Order of two Bloch levels at Γ in a simple cubic lattice with space group P23

A particle in the infinite continuum has H = −∇² + V, with

V = 0.4 C₁ + 0.6 C₂ − 0.05 C₃
C₁ = cos x cos y cos z
C₂ = sin x sin y sin z
C₃ = cos(2x + y) + cos(2x − y) + cyclic

Lengths are in units of a/2π and energies of (2πħ/a)²/2m, for a cube of side a. Reciprocal vectors G = (h, j, l) have integer entries, and |G|² = h² + j² + l².

At Bloch vector k = (0, 0, 0), sector A is odd under (x, y, z) → (−x, −y, z) and (−x, y, −z). Sector B is even under (−x, −y, z) and (−z, −x, y). Bound their lowest levels, E_A and E_B, and Δ = E_B − E_A. “+ cyclic” adds the two images, under x → y → z → x, of all the terms before it in its sum.

Bounds and percentage ranges are rounded outwards (lower limits down, upper ones up), and each term in a sum's upper bound is rounded up. Percentages, and bounds on Δ for this V, come from the printed numbers.

Term by term V ≥ −(0.4×1 + 0.6×1 + 0.05×6) = −1.3, and subdividing the cell proves V ≥ v = −0.625.

Sector A has symmetrized waves of kinetic energy 1, 2, 2, …, of which eight are needed.

function | kinetic energy t | mean square
f₁ = sin x | 1 | 1/2
f₂ = sin x cos y | 2 | 1/4
f₃ = sin y sin z | 2 | 1/4
f₄ = cos 2x sin y sin z | 6 | 1/8
f₅ = sin 2x cos y cos z | 6 | 1/8
f₆ = sin x cos 2y cos z | 6 | 1/8
f₇ = sin 2x cos 2z | 8 | 1/4
f₈ = sin 3x cos y | 10 | 1/4

C₁f₁ = (1/2) f₅
C₂f₁ = (1/2) f₃ − (1/2) f₄
C₃f₁ = −f₂ + 2 f₆ + f₇ + f₈
Vf₁ = 0.05 f₂ + 0.3 f₃ − 0.3 f₄ + 0.2 f₅ − 0.1 f₆ − 0.05 f₇ − 0.05 f₈

So f₁ has energy θ = 1, and squared couplings (after normalization) w₂ = 0.05²/2 = 0.00125, w₃ = 0.3²/2 = 0.045, w₄ = 0.3²/4 = 0.0225, w₅ = 0.2²/4 = 0.01, w₆ = 0.1²/4 = 0.0025, w₇ = 0.05²/2 = 0.00125 and w₈ = 0.05²/2 = 0.00125. Orthogonal to f₁, H ≥ t + v ≥ 2 − 0.625 = 1.375. By the Schur complement, any E below 1.375 with Σ w/(t + v − E) ≤ θ − E is a lower bound. At E = 0.89 the sum is 0.04625/0.485 + 0.035/4.485 + 0.00125/6.485 + 0.00125/8.485 ≤ 0.096 + 0.008 + 0.001 + 0.001 = 0.106, and θ − E = 0.11, so E_A ≥ 0.89. Temple's inequality, with variance Σw = 0.08375 and the second level at least 1.375, gives 1 − 0.08375/0.375 ≥ 0.77. V averages 0 in f₃, so f₁ + u f₃ has energy (1 + 0.3 u + u²)/(1 + 0.5 u²), and u = −0.29 gives E_A ≤ 0.96.

Sector B starts at t = 0, 1, 2, …, of which four are needed.

function | t | mean square
g₁ = 1 | 0 | 1
g₂ = cos x cos y cos z | 3 | 1/8
g₃ = sin x sin y sin z | 3 | 1/8
g₄ = cos(2x + y) + cos(2x − y) + cyclic | 5 | 3

C₁g₁ = g₂
C₂g₁ = g₃
C₃g₁ = g₄
Vg₁ = 0.4 g₂ + 0.6 g₃ − 0.05 g₄

Here θ = 0, and w₂ = 0.4²/8 = 0.02, w₃ = 0.6²/8 = 0.045 and w₄ = 0.05²×3 = 0.0075. E must stay below 1 − 0.625 = 0.375. At E = −0.029 the sum is 0.065/2.404 + 0.0075/4.404 ≤ 0.0271 + 0.0018 = 0.0289, and θ − E = 0.029, so E_B ≥ −0.029. Temple's inequality, with variance Σw = 0.0725, gives 0 − 0.0725/0.375 ≥ −0.194. V averages 0 in g₃, so g₁ + u g₃ has energy (0.15 u + 0.375 u²)/(1 + 0.125 u²), and u = −0.2 gives E_B ≤ −0.014.

So far −0.989 ≤ Δ ≤ −0.904, which already puts B lower. Now let P project on a sector's n functions of least kinetic energy, listed above or not. Ritz's upper bound ignores the rest. Schur's lower bound keeps the couplings to them, but lowers V to −0.625 among them. Aronszajn's lowers W = V + 0.625 ≥ 0 to WP(PWP)⁻¹PW, and also bounds the second level, which Temple's inequality needs.

sector | n | Ritz (upper) | Schur | Aronszajn | Temple | (upper − best lower)/splitting | time
A | 1 | 1.000 | 0.895 | 0.908 | 0.776 | 9.5% | 4 ms
A | 4 | 0.9558 | 0.9471 | 0.9472 | 0.9177 | 0.89% | 4 ms
A | 13 | 0.9553 | 0.9471 | 0.9473 | 0.9191 | 0.82% | 6 ms
A | 29 | 0.94826 | 0.94810 | 0.94810 | 0.94696 | 0.016% | 8 ms
A | 74 | 0.94811365 | 0.94811336 | 0.94811336 | 0.94810863 | 3.0×10⁻⁵% | 18 ms
B | 1 | 0.000 | −0.029 | −0.028 | −0.194 | 2.9% | 4 ms
B | 3 | 0.000 | −0.029 | −0.028 | −0.074 | 2.9% | 4 ms
B | 8 | −0.023027 | −0.023090 | −0.023089 | −0.023513 | 0.0064% | 4 ms
B | 18 | −0.0230777 | −0.0230856 | −0.0230855 | −0.0231713 | 0.00080% | 5 ms

Hence −0.97119915 ≤ Δ ≤ −0.97119106, and B is lower. Among all the levels at this k (uncertified), E_A is shared by bands 2 to 4 and E_B is band 1.

First-order perturbation theory gives Δ = −1. Second order gives 1 − 0.04625/1 − 0.035/5 − 0.00125/7 − 0.00125/9 ≈ 0.946433 for A, which is provably too low, by about 0.17% of |Δ|. For B it gives 0 − 0.065/3 − 0.0075/5 ≈ −0.023167, which is provably too low, by 0.0083% to 0.0092% of |Δ|.

By Hellmann–Feynman, ⟨C⟩ is a level's slope in that term's amplitude. Every term has mean 0 in f₁ and g₁. The means in the converged states are uncertified, and the last column is proved.

term | mean in state A | in state B | Δ without the term
C₁ | −0.01 | −0.03 | [−0.967, −0.966]
C₂ | −0.15 | −0.05 | [−1.01, −1.00]
C₃ | 0.08 | 0.06 | [−0.972, −0.971]